Which solvable potential comes closest to a sum of inverse powers?

In the continuum in three dimensions, H = −∇² + V(r) (ħ = 1, mass ½), with V(r) = −4/√r + 2/r. With n radial nodes, bound the levels (n = 0, ℓ = 0), (n = 0, ℓ = 1), (n = 1, ℓ = 0) and (n = 1, ℓ = 1) by pointwise comparison with solvable potentials. Errors, in brackets, are relative to the binding energy.

Bounds are rounded outwards (lower ones down, upper ones up); bounds on U − W may have an extra margin. Errors and the gap come from the printed numbers.

Let U be V plus the centrifugal term. If U − W ≥ c everywhere, min–max puts each level above c plus W's level, and U − W ≤ c puts it below. Each c is proved in interval arithmetic, for rounded parameters. Only some of the forms tried are listed. On each side the last is the best, leaving aside any that barely improves on a simpler one. Errors are measured from the middle of the node count's interval.

For n = 0, ℓ = 0, U = −4/√r + 2/r, and a validated node count gives −1.4530 < E < −1.4529.
- The Coulomb form, W = s(s − 1)/r² − b/r, has the level −b²/(2n + 2s)². With s = 1 and b = 0.926: W = −0.926/r and U − W ≥ −1.368, tightest at r ≈ 2.1. Adding −(0.926/2)² ≈ −0.214 gives E ≥ −1.59 (9.4%).
- The Pöschl–Teller form, W = α²s(s − 1)/sinh²(αr) − α²b(b + 1) sech²(αr), has the level −α²(b − s − 2n)² if b > s + 2n. With α = 0.31, s = 1 and b = 2.48: W = −0.82938144 sech²(0.31r) and U − W ≥ −1.2635, tightest at r ≈ 1.3 and 4.0. Adding −(0.31·1.48)² ≈ −0.2105 gives E ≥ −1.474 (1.4%).
- From below, the search found no gain from moving s away from 1 in the Coulomb form.
- The pseudoharmonic form, W = s(s − 1)/r² + b²r², has the level b(4n + 2s + 1). With s = 1.11 and b = 0.161: W = 0.1221/r² + 0.025921r² and U − W ≤ −1.8883, tightest at r ≈ 3.2. Adding 0.161·3.22 ≈ 0.5184 gives E ≤ −1.369 (5.8%).
- Pöschl–Teller, with α = 0.13, s = 1.11 and b = 10.2: W = 0.00206349/sinh²(0.13r) − 1.930656 sech²(0.13r) and U − W ≤ 0.0095, tightest at r ≈ 3.1. Adding −(0.13·9.09)² ≈ −1.3964 gives E ≤ −1.386 (4.6%).
- The trigonometric Rosen–Morse form, W = s(s − 1)α²/sin²(αr) − bα cot(αr), has the level −b²/(2n + 2s)² + α²(n + s)² inside a wall at π/α. With α = 0.27, s = 1.56 and b = 1.56: W = 0.06368544/sin²(0.27r) − 0.4212 cot(0.27r) and U − W ≤ −1.3565, tightest at r ≈ 1.3 and 4.2. Adding 0.4212² − (1.56/3.12)² ≈ −0.0726 gives E ≤ −1.429 (1.6%).
The gap is 3.1%. This is how far the two best curves lie from U:
r | 0.81 | 1.6 | 2.9 | 4.5 | 6.6
probability inside r | 2% | 14% | 50% | 84% | 98%
Pöschl–Teller, below | 0.0674 | 0.0059 | 0.0087 | 0.0032 | 0.0631
trigonometric Rosen–Morse, above | 0.0766 | 0.0055 | 0.0075 | 0.0006 | 0.0544

For n = 0, ℓ = 1, U = −4/√r + 2/r + 2/r², and a validated node count gives −1.19867 < E < −1.19866.
- Coulomb, with s = 2 and b = 2: W = 2/r² − 2/r and U − W ≥ −1.0001, tightest at r ≈ 4.0. Adding −(2/4)² ≈ −0.2500 gives E ≥ −1.251 (4.4%).
- Pöschl–Teller, with α = 0.2, s = 1.79 and b = 3.79: W = 0.056564/sinh²(0.2r) − 0.726164 sech²(0.2r) and U − W ≥ −1.04744, tightest at r ≈ 2.4 and 6.0. Adding −(0.2·2)² ≈ −0.16000 gives E ≥ −1.2075 (0.74%).
- Pseudoharmonic, with s = 2.04 and b = 0.1: W = 2.1216/r² + 0.01r² and U − W ≤ −1.6437, tightest at r ≈ 5.0. Adding 0.1·5.08 ≈ 0.5080 gives E ≤ −1.135 (5.3%).
- Pöschl–Teller, with α = 0.09, s = 2.04 and b = 14: W = 0.01718496/sinh²(0.09r) − 1.701 sech²(0.09r) and U − W ≤ 0.0105, tightest at r ≈ 4.8. Adding −(0.09·11.96)² ≈ −1.1586 gives E ≤ −1.148 (4.2%).
- Trigonometric Rosen–Morse, with α = 0.15, s = 2.57 and b = 2.65: W = 0.09078525/sin²(0.15r) − 0.3975 cot(0.15r) and U − W ≤ −1.07662, tightest at r ≈ 2.6 and 6.0. Adding 0.3855² − (2.65/5.14)² ≈ −0.11720 gives E ≤ −1.1938 (0.41%).

For n = 1, ℓ = 0, U = −4/√r + 2/r, and a validated node count gives −1.0839 < E < −1.0838.
- Coulomb, with s = 1 and b = 1.99: W = −1.99/r and U − W ≥ −1.003, tightest at r ≈ 4.0. Adding −(1.99/4)² ≈ −0.248 gives E ≥ −1.26 (16%).
- Pöschl–Teller, with α = 0.21, s = 0.99 and b = 4.3: W = −0.00043659/sinh²(0.21r) − 1.005039 sech²(0.21r) and U − W ≥ −1.0355, tightest at r ≈ 1.1 and 7.4. Adding −(0.21·1.31)² ≈ −0.0757 gives E ≥ −1.112 (2.6%).
- Pseudoharmonic, with s = 1.1 and b = 0.0655: W = 0.11/r² + 0.00429025r² and U − W ≤ −1.437, tightest at r ≈ 7.4. Adding 0.0655·7.2 ≈ 0.472 gives E ≤ −0.96 (11%).
- Pöschl–Teller, with α = 0.065, s = 1.1 and b = 18.4: W = 0.00046475/sinh²(0.065r) − 1.508156 sech²(0.065r) and U − W ≤ 0.007, tightest at r ≈ 7.0. Adding −(0.065·15.3)² ≈ −0.989 gives E ≤ −0.98 (9.6%).
- Trigonometric Rosen–Morse, with α = 0.16, s = 1.74 and b = 2.17: W = 0.03296256/sin²(0.16r) − 0.3472 cot(0.16r) and U − W ≤ −1.096, tightest at r ≈ 1.4 and 8.0. Adding 0.4384² − (2.17/5.48)² ≈ 0.0354 gives E ≤ −1.060 (2.2%).

For n = 1, ℓ = 1, U = −4/√r + 2/r + 2/r², and a validated node count gives −0.96117 < E < −0.96116.
- Coulomb, with s = 2 and b = 2.95: W = 2/r² − 2.95/r and U − W ≥ −0.8081, tightest at r ≈ 6.1. Adding −(2.95/6)² ≈ −0.2417 gives E ≥ −1.050 (9.2%).
- Pöschl–Teller, with α = 0.14, s = 1.66 and b = 5.86: W = 0.02147376/sinh²(0.14r) − 0.78791216 sech²(0.14r) and U − W ≥ −0.8807, tightest at r ≈ 2.4 and 10. Adding −(0.14·2.2)² ≈ −0.0949 gives E ≥ −0.976 (1.5%).
- Pseudoharmonic, with s = 2.04 and b = 0.0487: W = 2.1216/r² + 0.00237169r² and U − W ≤ −1.3025, tightest at r ≈ 9.6. Adding 0.0487·9.08 ≈ 0.4422 gives E ≤ −0.860 (11%).
- Pöschl–Teller, with α = 0.051, s = 2.04 and b = 22.4: W = 0.0055182816/sinh²(0.051r) − 1.36334016 sech²(0.051r) and U − W ≤ 0.0014, tightest at r ≈ 9.1. Adding −(0.051·18.36)² ≈ −0.8768 gives E ≤ −0.875 (9.0%).
- Trigonometric Rosen–Morse, with α = 0.1, s = 2.75 and b = 3.31: W = 0.048125/sin²(0.1r) − 0.331 cot(0.1r) and U − W ≤ −0.89951, tightest at r ≈ 2.6 and 11. Adding 0.375² − (3.31/7.5)² ≈ −0.05415 gives E ≤ −0.9536 (0.79%).

By these comparisons, the step from (n = 0, ℓ = 1) up to (n = 1, ℓ = 0) is between 0.081 and 0.148, which proves their order.